Bounds on the magnetization curve of the mixed-spin (1/2, 1) Heisenberg antiferromagnet on the bond-decorated Shastry–Sutherland lattice, J = (1, 1, 1)

Spins 1/2 (A sites) and 1 (B and C sites) sit on the infinite Shastry–Sutherland lattice with an extra site on every bond. Its 2D cell has 14 sites (A1 to A4, B1 to B8, C1, C2), and B6(0,−1) is B6 shifted by (0,−1) cells. Each cell's 20 bonds form three symmetry classes:
class 1, J₁ = 1: A1–B3, A1–B4, A2–B2, A2–B5, A3–B6(0,−1), A3–B8, A4–B1, A4–B7 (making three-site paths)
class 2, J₂ = 1: A1–B1, A1–B2, A2–B4(1,0), A2–B6, A3–B5, A3–B7, A4–B3(0,−1), A4–B8(−1,0) (making three-site paths)
class 3, J₃ = 1: A1–C1, A2–C2, A3–C1(1,−1), A4–C2 (making three-site paths)
H = Σ J Sᵢ·Sⱼ − h Σ Sᶻᵢ counts each bond once, with ħ = 1. Bound the ground-state energy per site e at every h ≥ 0, and the field h* at which all spins become polarized.

Decimal bounds and ranges are rounded outwards (lower ends down, upper ends up). Gaps and the trial energy's size come from the rounded bounds.

Let c₁, c₂, c₃ be the mean of ⟨S·S⟩ over each class, and m that of ⟨Sᶻ⟩, which by site letter is m = (2/7)m(A) + (4/7)m(B) + (1/7)m(C). Then e = (4/7)c₁ + (4/7)c₂ + (2/7)c₃ − hm. A piece with total spin T has Tᶻ ≤ T, so any rising line under its levels, plotted against T, is an operator inequality in Tᶻ. Averaged over the piece's symmetry copies, it holds for these means in any state. S₁, S₂, … are a piece's spins as listed, and a sum of spins shares its letter with its quantum number.

The bond A1–B3 has levels −1, 1/2 at T = 1/2, 3/2, so c₁ ≥ max[−1, (3/2)m(A) + (3/2)m(B) − 7/4].
The bond A1–B1 likewise gives c₂ ≥ max[−1, (3/2)m(A) + (3/2)m(B) − 7/4].
The bond A1–C1 likewise gives c₃ ≥ max[−1, (3/2)m(A) + (3/2)m(C) − 7/4].
(a) On the five-arm star {A1, B1, B2, B3, B4, C1}, K = S₂+…+S₆ and T = S₁+K give S₁·K = (1/2)T(T+1) − (1/2)K(K+1) − 3/8. Its lowest level for each T is −1, −3/2, −2, −5/2, −3, 5/2 at T = 1/2, 3/2, 5/2, 7/2, 9/2, 11/2, and Tᶻ averages to m(A) + 4m(B) + m(C). So
  2c₁ + 2c₂ + c₃ ≥ max[−3, (11/2)m(A) + 22m(B) + (11/2)m(C) − 111/4].
(b) On the three-arm star {A1, B1, B2, B3}, K = S₂+S₃+S₄ and T = S₁+K give S₁·K = (1/2)T(T+1) − (1/2)K(K+1) − 3/8. Its lowest level for each T is −1, −3/2, −2, 3/2 at T = 1/2, 3/2, 5/2, 7/2, and Tᶻ averages to m(A) + 3m(B). So
  c₁ + 2c₂ ≥ max[−2, (7/2)m(A) + (21/2)m(B) − 43/4].
(c) On the two-arm star {A1, B3, C1}, K = S₂+S₃ and T = S₁+K give S₁·K = (1/2)T(T+1) − (1/2)K(K+1) − 3/8. Its lowest level for each T is −1, −3/2, 1 at T = 1/2, 3/2, 5/2, and Tᶻ averages to m(A) + m(B) + m(C). So
  c₁ + c₃ ≥ max[−3/2, (5/2)m(A) + (5/2)m(B) + (5/2)m(C) − 21/4].

Minimizing e under these, with c₁ ≤ 1/2, c₂ ≤ 1/2, c₃ ≤ 1/2, |m(A)| ≤ 1/2, |m(B)| ≤ 1 and |m(C)| ≤ 1, gives a broken line:
h | optimal c₁, c₂, c₃ | optimal m(A), m(B), m(C) | e ≥
0 to 5 | −2/3, −2/3, −1/3 | −1/6, 8/9, 44/45 | −6/7 − (3/5)h
5 to 49/8 | −2/3, −2/3, −5/18 | −1/6, 8/9, 1 | −53/63 − (38/63)h
above 49/8 | 1/2, 1/2, 1/2 | 1/2, 1, 1 | 5/7 − (6/7)h
As e is concave in h, and its slope is at least −6/7, only the corners need proof, each by a positive combination of the inequalities:
  h = 0: e = (2/7)(2c₁ + 2c₂ + c₃) ≥ −6/7
  h = 5: e = (4/49)(c₁ + 2c₂) + (5/49)(2c₁ + 4c₂ − 7m(A) − 21m(B)) + (1/7)(2c₁ + 2c₃ − 5m(A) − 5m(B) − 5m(C)) ≥ −8/49 − 215/98 − 3/2 = −27/7
  h = 49/8: e = (9/56)(−m(C)) + (1/56)(2c₁ − 3m(A) − 3m(B)) + (1/28)(2c₂ − 3m(A) − 3m(B)) + (1/8)(2c₁ + 4c₂ − 7m(A) − 21m(B)) + (1/7)(2c₁ + 2c₃ − 5m(A) − 5m(B) − 5m(C)) ≥ −9/56 − 1/16 − 1/8 − 43/16 − 3/2 = −127/28

Trial states give upper bounds. In the cone state the spins have azimuth 0° at A1, 0° at A2, 0° at A3, 0° at A4, 180° at B1, 180° at B2, 180° at B3, 180° at B4, 180° at B5, 180° at B6, 180° at B7, 180° at B8, 180° at C1, 180° at C2 in every cell, and one polar angle θ. So e ≤ −(5/7) sin²θ + (5/7) cos²θ − (6/7)h cos θ, which is least at cos θ = (3/10)h, up to 1.
State 1 has A1 and A2 down and the rest up: c₁ = 0, c₂ = 0, c₃ = 0 and m = 5/7, so e ≤ −(5/7)h.
State 2 has all spins up: c₁ = 1/2, c₂ = 1/2, c₃ = 1/2 and m = 6/7, so e ≤ 5/7 − (6/7)h.

The pieces are added one at a time below. Gaps are relative to 0.714, the size of the trial energy at h = 0. The last column is what the inequalities allow once e is at most the trial energy, before that is rounded.
h | e ≥ from bonds | with (a) | with (b) | with (c) | e ≤ | gap | m over its saturated value
0 | −1.429 | −0.858 | −0.858 | −0.858 | −0.714 (cone) | 20% | ≤ 0.73
1 | −2.000 | −1.477 | −1.470 | −1.458 | −0.842 (cone) | 86% | ≤ 0.85
2 | −2.572 | −2.096 | −2.082 | −2.058 | −1.428 (state 1) | 88% | 0.33 to 0.88
3 | −3.143 | −2.715 | −2.694 | −2.658 | −2.142 (state 1) | 72% | 0.50 to 0.90
4 | −3.715 | −3.334 | −3.307 | −3.258 | −2.857 (state 1) | 56% | 0.58 to 0.93
5 | −4.286 | −3.953 | −3.919 | −3.858 | −3.571 (state 2) | 40% | 0.63 to 1.00
6 | −4.858 | −4.572 | −4.531 | −4.461 | −4.428 (state 2) | 4.6% | 0.69 to 1.00

Above h = 49/8 the lower bound equals the polarized state's energy, so h* ≤ 49/8. The cone is lower than that state up to h = 10/3. Small tilts εu, with u = 5, 5, 5, 5, −1, −1, −1, −1, −1, −1, −1, −1, −1, −1 on A1, A2, A3, A4, B1, B2, B3, B4, B5, B6, B7, B8, C1, C2, do better. As Σ(uᵢ − uⱼ)² is 288, 288 and 144 by class, they change a cell's energy by ε²/2 times hΣSᵢuᵢ² − ΣJSᵢSⱼ(uᵢ − uⱼ)² = 60h − 360, which is negative for h < 6. So 6.000 ≤ h* ≤ 6.125.